Counting the levels of a sum of inverse powers

In the continuum in three dimensions, H = −∇² + V(r) (ħ = 1, mass ½), with V(r) = −1/√r − 0.5/r. For E = −0.11, −0.14 and −0.18, limit the number N(ℓ) of levels below E with angular momentum ℓ, and the total Σ(2ℓ + 1)N(ℓ).

Limits and their constants are rounded outwards to the digits shown (lower ones down, upper ones up), before being turned into whole counts. The tables' limits and the percentages come from the printed numbers.

In t = ln r, N(ℓ) counts the levels of −d²/dt² − q below −λ², where λ = ℓ + ½ and q = r²(E − V). At E = −0.11, q = 0.5r + r^(3/2) − 0.11r², which peaks at r ≈ 51 and vanishes at 91.5. As q ≤ 103.61 ≤ 10.5², only ℓ ≤ 9 can count (Hardy). Each nodal interval needs its own share of ∫q₊^p dt, where q₊ = max(q, 0) (Bargmann for p = 1, otherwise Glaser–Martin–Grosse–Thirring):
∫q₊ dt ≈ 168.78, times 1/2, gives N ≤ 84.39/λ
∫q₊² dt ≈ 11777, times 3/16, gives N ≤ 2209/λ³
∫q₊⁴ dt ≈ 8.7226×10⁷, times 945/8192, gives N ≤ 10070000/λ⁷
∫√q₊ dt ≈ 25.812, times 2/π, gives N ≤ 16.44, as V is monotonic (Calogero–Cohn)
Solvable wells in t, with y ∝ r^b, give both limits. Morse's c + A(2y − y²) has ⌈(√A − √(λ² − c))/|b| − ½⌉ levels. A negative count means none. Interval arithmetic proves:
(a) Aimed at ℓ = 0, y = (r/51)^(5/4) allows q ≥ −0.09 + 100(2y − y²), so N ≥ ⌈7.500 − 4√(λ² + 0.09)/5⌉.
(b) Aimed at ℓ = 6, y = r/51 allows q ≤ 3.61 + 100(2y − y²), so N ≤ ⌈9.500 − √(λ² − 3.61)⌉ for λ² > 3.61.
(c) Aimed at ℓ = 0, y = r/47 allows q ≤ 110(2y − y²), so N ≤ ⌈9.989 − λ⌉.
The table has the three integral limits that depend on λ, which are to be rounded down, and the lettered ones, which are to be rounded up. Then come the range that all the limits prove, Calogero and Cohn's included, and the true N from a validated node count.
ℓ | p=1 | p=2 | p=4 | (a) | (b) | (c) | proved | N
0 | 168.8 | 17700 | 1290000000 | 7.03 | none | 9.49 | 8–10 | 8
1 | 56.3 | 655 | 590000 | 6.27 | none | 8.49 | 7–9 | 7
2 | 33.8 | 142 | 16500 | 5.48 | 7.88 | 7.49 | 6–8 | 6
3 | 24.2 | 51.6 | 1570 | 4.68 | 6.57 | 6.49 | 5–7 | 5
4 | 18.8 | 24.3 | 270 | 3.89 | 5.43 | 5.49 | 4–6 | 5
5 | 15.4 | 13.3 | 66.2 | 3.09 | 4.34 | 4.49 | 4–5 | 4
6 | 12.99 | 8.05 | 20.6 | 2.29 | 3.29 | 3.49 | 3–4 | 3
7 | 11.3 | 5.24 | 7.55 | 1.49 | 2.25 | 2.49 | 2–3 | 2
8 | 9.93 | 3.60 | 3.15 | 0.69 | 1.22 | 1.49 | 1–2 | 1
9 | 8.89 | 2.58 | 1.45 | −0.11 | 0.20 | 0.49 | 0–1 | 1
The total, 288, is bracketed by 8 + 21 + 30 + 35 + 36 + 44 + 39 + 30 + 17 = 260 and 10 + 27 + 40 + 49 + 54 + 55 + 52 + 45 + 34 + 19 = 385. For ℓ ≤ 9, Bargmann alone allows 1622, and all the integrals 792. Numerically, as λ rises from ½, N drops at λ ≈ 0.88, 2.16, 3.43, 4.68, 5.92, 7.15, 8.37 and 9.58. These have Σλ ≈ 42.17 and Σλ³ ≈ 2192, which are 50% and 99% of their Lieb–Thirring limits, 84.39 and 2209.

At E = −0.14, q = 0.5r + r^(3/2) − 0.14r², which peaks at r ≈ 32 and vanishes at 57.9. As q ≤ 53.67 ≤ 7.5², only ℓ ≤ 6 can count. The integrals are about 87.997, 3176.9, 6309800 and 18.744, so N ≤ 43.999/λ, 595.7/λ³, 727900/λ⁷ and 11.94.
(a) Aimed at ℓ = 0, y = (r/32)^(5/4) allows q ≥ −0.03 + 53(2y − y²), so N ≥ ⌈5.324 − 4√(λ² + 0.03)/5⌉.
(b) Aimed at ℓ = 0, y = r/32 allows q ≤ 55(2y − y²), so N ≤ ⌈6.917 − λ⌉.
ℓ | p=1 | p=2 | p=4 | (a) | (b) | proved | N
0 | 87.998 | 4770 | 93200000 | 4.90 | 6.42 | 5–7 | 6
1 | 29.4 | 177 | 42700 | 4.11 | 5.42 | 5–6 | 5
2 | 17.6 | 38.2 | 1200 | 3.31 | 4.42 | 4–5 | 4
3 | 12.6 | 13.9 | 114 | 2.52 | 3.42 | 3–4 | 3
4 | 9.78 | 6.54 | 19.5 | 1.72 | 2.42 | 2–3 | 2
5 | 7.9999 | 3.59 | 4.79 | 0.92 | 1.42 | 1–2 | 2
6 | 6.77 | 2.17 | 1.49 | 0.12 | 0.42 | 1 | 1
The total, 115, is bracketed by 5 + 15 + 20 + 21 + 18 + 11 + 13 = 103 and 7 + 18 + 25 + 28 + 27 + 22 + 13 = 140.

At E = −0.18, q = 0.5r + r^(3/2) − 0.18r², which peaks at r ≈ 20 and vanishes at 36.2. As q ≤ 27.45 ≤ 5.5², only ℓ ≤ 4 can count. The integrals are about 45.362, 836.51, 434300 and 13.545, so N ≤ 22.69/λ, 156.9/λ³, 50100/λ⁷ and 8.63.
(a) Aimed at ℓ = 0, y = (r/20)^(5/4) allows q ≥ 27(2y − y²), so N ≥ ⌈3.656 − 4λ/5⌉.
(b) Aimed at ℓ = 3, y = r/20 allows q ≤ 0.45 + 27(2y − y²), so N ≤ ⌈4.697 − √(λ² − 0.45)⌉ for λ² > 0.45.
(c) Aimed at ℓ = 0, y = r/19 allows q ≤ 28(2y − y²), so N ≤ ⌈4.792 − λ⌉.
ℓ | p=1 | p=2 | p=4 | (a) | (b) | (c) | proved | N
0 | 45.4 | 1260 | 6420000 | 3.25 | none | 4.30 | 4–5 | 4
1 | 15.2 | 46.5 | 2940 | 2.45 | 3.36 | 3.30 | 3–4 | 3
2 | 9.08 | 10.1 | 82.1 | 1.65 | 2.29 | 2.30 | 2–3 | 2
3 | 6.49 | 3.66 | 7.79 | 0.85 | 1.27 | 1.30 | 1–2 | 1
4 | 5.05 | 1.73 | 1.35 | 0.05 | 0.25 | 0.30 | 1 | 1
The total, 39, is bracketed by 4 + 9 + 10 + 7 + 9 = 39 and 5 + 12 + 15 + 14 + 9 = 55.